A vacancy with 6 nuclei, in a field

An electron spin 1/2 has H = 200 Sᶻ + Σ A S·I (model values, MHz) with 3 × ¹¹B (I = 3/2, A = −3) and 3 × ¹⁴N (I = 1, A = −10). Bound the lowest energy E at M = Sᶻ + Σ Iᶻ = −5, 0 and 6.

Bounds are rounded outwards (lower ones down, upper ones up), and the pieces' minima and the coefficients in Hψ/ψ are rounded down. Gains and percentages come from the printed bounds.

A star of bonds has no sign problem, so by Perron–Frobenius each group's total spin K is maximal in the lowest state, K = (9/2, 3). Give each a piece A S·K + βSᶻ − μm, with m = Sᶻ + Kᶻ. These sum to H − μM if Σβ = 200 + μ, and then E ≥ μM + the sum of their minima. Their lower Breit–Rabi levels are −A/4 − μm − ½√(A²(K+½)² + 2Aβm + β²), or AK/2 ± β/2 − μm in the stretched states m = ±(K+½). With μ = 0, β = (200, 0) gives E ≥ −106.750 − 15.000 = −121.75 at every M.

Barta's bound is E ≥ min Hψ/ψ for any ψ > 0, with the off-diagonal elements made negative. View a group as 2K qubits with n up, and take ψ = Π zⁿ. To the diagonal energy, flip-flops add −Σ|A|z(2K − n)/2 with the electron up, and −Σ|A|n/(2z) with it down.

M = −5. The basis state Sᶻ = −1/2, Kᶻ = (−3/2, −3) gives E ≤ −(200 + 3×3/2 + 10×3)/2 = −117.25. With μ = 1.44 the minima are:
  A = −3, β = 187.44, at m = −2: 0.75 + 2.88 − ½√(15² + 2249.28 + 187.44²) ≥ −93.334
  A = −10, β = 14, at m = −7/2 (stretched): −15 − 7 + 5.04 ≥ −16.960
So E ≥ −93.334 − 16.960 − 7.2 = −117.494. With z = (14.9, 1.39), Hψ/ψ is at least:
  electron up, Σn = 2: −121.1 + 20.85n₁ + 1.95n₂, least at (0, 2): −117.2
  electron down, Σn = 3: −121.75 + 1.399n₁ + 1.402n₂, least at (3, 0): −117.553
So E ≥ −117.553 by Barta. Diagonalizing 7 states certifies [−117.493401, −117.493400], with ⟨Kᶻ⟩ ≈ (−1.52, −2.99).

M = 0. The basis state Sᶻ = −1/2, Kᶻ = (7/2, −3) gives E ≤ −(200 − 3×7/2 + 10×3)/2 = −109.75. With μ = 1.56 the minima are:
  A = −3, β = 186, at m = 3: 0.75 − 4.68 − ½√(15² − 3348 + 186²) ≥ −92.634
  A = −10, β = 15.56, at m = −7/2 (stretched): −15 − 7.78 + 5.46 ≥ −17.320
So E ≥ −92.634 − 17.320 = −109.954. With z = (16.73, 1.393), Hψ/ψ is at least:
  electron up, Σn = 7: −145.895 + 23.595n₁ + 1.965n₂, least at (1, 6): −110.51
  electron down, Σn = 8: −121.75 + 1.41n₁ + 1.41n₂, least at (8, 0): −110.47
So E ≥ −110.51 by Barta. Diagonalizing 14 states certifies [−109.952671, −109.952670], with ⟨Kᶻ⟩ ≈ (3.48, −2.99).

M = 6. The basis state Sᶻ = −1/2, Kᶻ = (9/2, 2) gives E ≤ −(200 − 3×9/2 − 10×2)/2 = −83.25. With μ = 5.6 the minima are:
  A = −3, β = 51.6, at m = 4: 0.75 − 22.4 − ½√(15² − 1238.4 + 51.6²) ≥ −41.955
  A = −10, β = 154, at m = 3/2: 2.5 − 8.4 − ½√(35² − 4620 + 154²) ≥ −77.176
So E ≥ −41.955 − 77.176 + 33.6 = −85.531. With z = (55.4, 17.32), Hψ/ψ is at least:
  electron up, Σn = 13: −1145.75 + 81.6n₁ + 81.6n₂, least at (9, 4): −84.95
  electron down, Σn = 14: −121.75 + 1.472n₁ + 4.711n₂, least at (9, 5): −84.947
So E ≥ −84.95 by Barta. Diagonalizing 5 states certifies [−84.84022, −84.84021], with ⟨Kᶻ⟩ ≈ (4.49, 2.00).

Each bound's distance from the upper end of E's enclosure, relative to that end's gain below the basis state. The last two bounds optimize a log ψ that is quadratic in the n's:
M | gain | pieces | Barta | quadratic, lower | quadratic, upper
−5 | 0.2434 | 0.25% | 24% | −117.493402 (<0.01%) | −117.493400 (<0.01%)
0 | 0.20267 | 0.66% | 275% | −109.952676 (<0.01%) | −109.952670 (<0.01%)
6 | 1.59021 | 43% | 6.9% | −84.84022 (<0.01%) | −84.84021 (<0.01%)